The monomer–dimer gas on the edge-decorated honeycomb lattice

The infinite edge-decorated honeycomb lattice has sites A to E in each cell (r₁,r₂). The bonds are A–B, A–C, A–E(0,−1), B–D(−1,0), C–D, D–E and their translates, where a bare letter means cell 0. Dimers cover bonds, no two sharing a site, with activity z = 1. Bound the pressure p = lim (ln Z)/N per site.

Bounds are rounded outwards (lower ones down, upper ones up), and the gaps between them come from the printed numbers.

By Heilmann–Lieb the matching polynomial's roots are real, with squares x ≤ 4(3 − 1) = 8. So p is the mean of g(x) = ½ ln(1 + x), whose derivatives alternate in sign. By Godsil, ⟨xᵏ⟩ counts closed walks of length 2k on the tree of self-avoiding paths.

From A or D, the paths of 1, 2, … steps number 3, 3, 6, 6, 12, and the closed walks of 2, 4, … steps 3, 3² + 3×1 = 12, 3³ + 2×3×3 + 3×1² + 6 = 54, then 258 and 1278.
From B, C or E, the paths of 1, 2, … steps number 2, 4, 4, 8, 8, and the closed walks of 2, 4, … steps 2, 2² + 2×2 = 8, 2³ + 2×2×4 + 2×2² + 4 = 36, then 172 and 852.
With one ring of 12 bonds per cell, the mean first departs from that on the tree of all non-reversing paths at k = 12: 114753096 − 24×1/5 = 573765456/5.

For k = 0, 1, …, the moments mₖ = ⟨xᵏ⟩ begin 1, 12/5, 48/5, 216/5, 1032/5, 5112/5, 25944/5, 133992/5. The means of (8 − x)xᵏ begin 28/5, 48/5, 168/5, 696/5, 3144/5, 14952/5.

A Gauss, Radau or Lobatto rule replaces the spectrum by a few weighted nodes with the same moments up to order K, fixing none, one or both ends of x's range as nodes. The others are the roots of a polynomial that is orthogonal under the weight which vanishes at those ends. The rule integrates a Hermite interpolant of g, whose remainder has one sign, so rules with a node at 0 give lower bounds and the others upper bounds.
K = 1: Lobatto gives (7/10) g(0) + (3/10) g(8), so p ≥ 0.329.
   Gauss gives g(12/5), so p ≤ 0.612.
K = 2: Radau gives (2/5) g(0) + (3/5) g(4), so p ≥ 0.482.
   Radau gives (49/55) g(12/7) + (6/55) g(8) ≈ 0.445 + 0.120, so p ≤ 0.565.
K = 3: Lobatto gives (5/14) g(0) + (64/105) g(7/2) + (1/30) g(8) ≈ 0 + 0.458 + 0.037, so p ≥ 0.495.
   Gauss, from the roots of 4x² − 21x + 12, gives 0.5570 g((21 − √249)/8) + 0.4430 g((21 + √249)/8) ≈ 0.1399 + 0.3815, so p ≤ 0.522.
K = 4: Radau, from the roots of x² − 7x + 10, gives (7/25) g(0) + (2/5) g(2) + (8/25) g(5) ≈ 0 + 0.2197 + 0.2867, so p ≥ 0.506.
   Radau, from the roots of 25x² − 119x + 54, gives 0.5066 g(0.5080) + 0.4814 g(4.252) + (7/585) g(8) ≈ 0.1041 + 0.3992 + 0.0131, so p ≤ 0.517.
K = 5: Lobatto, from the roots of 9x² − 59x + 76, gives (101/380) g(0) + 0.3728 g((59 − √745)/18) + 0.35808 g((59 + √745)/18) + (1/300) g(8) ≈ 0 + 0.1893 + 0.3145 + 0.0037, so p ≥ 0.5075.
   Gauss, from the roots of 7x³ − 57x² + 112x − 24, gives 0.3863 g(0.2436) + 0.35456 g(2.7152) + 0.259097 g(5.18404) ≈ 0.04211 + 0.23267 + 0.23603, so p ≤ 0.5109.
K = 6: Radau, from the roots of x³ − 10x² + 29x − 22, gives (13/55) g(0) + 0.2747 g(1.186) + 0.28756 g(3.4707) + 0.2014 g(5.343) ≈ 0 + 0.1074 + 0.2153 + 0.1860, so p ≥ 0.5087.
   Radau, from the roots of 101x³ − 776x² + 1395x − 246, gives 0.3624 g(0.1975) + 0.342575 g(2.44852) + 0.293816 g(5.03717) + (39/32405) g(8) ≈ 0.03266 + 0.21204 + 0.26413 + 0.00132, so p ≤ 0.5102.

Gaps are relative to the last row's midpoint, p ≈ 0.509, and some odd K are skipped.
K | p ≥ | p ≤ | gap/p
6 | 0.5087 | 0.5102 | 0.29%
7 | 0.50891 | 0.50937 | 0.090%
8 | 0.50907 | 0.50927 | 0.039%
10 | 0.509110 | 0.509140 | 0.0059%
12 | 0.5091162 | 0.5091205 | 0.00084%
14 | 0.50911703 | 0.50911768 | 0.00013%
15 | 0.50911708 | 0.50911729 | 4.1×10⁻⁵%
These rules and 16 exact moments took 0.1 s. The Mayer series begins 6/5 − 12/5 + 36/5 − 129/5 ≈ −19.80, with growing terms. Over a range of z, K = 8 gives:
z | p ≥ | p ≤
1/4 | 0.210922 | 0.210923
1/2 | 0.339653 | 0.339667
1 | 0.50907 | 0.50927
2 | 0.7137 | 0.7153
4 | 0.9448 | 0.9518
10 | 1.276 | 1.305

The covered share of the sites is ρ = ⟨zx/(1 + zx)⟩. Its derivatives in x alternate too, and the rules without the top node are Padé approximants. These are the first few.
ρ ≤ 12z/(5 + 12z) ≤ 0.7059
ρ ≥ 12z/(5 + 20z) = 0.4800
ρ ≤ (48z + 60z²)/(20 + 105z + 60z²) ≤ 0.5838
ρ ≥ (12z + 36z²)/(5 + 35z + 50z²) ≥ 0.5333
ρ ≤ (84z + 348z² + 120z³)/(35 + 285z + 560z² + 120z³) = 0.5520
K = 15 gives 0.5436979 ≤ ρ ≤ 0.5437004. The Bethe approximation, which ignores rings, gives p ≈ 0.50911709, and that is not excluded by the bounds.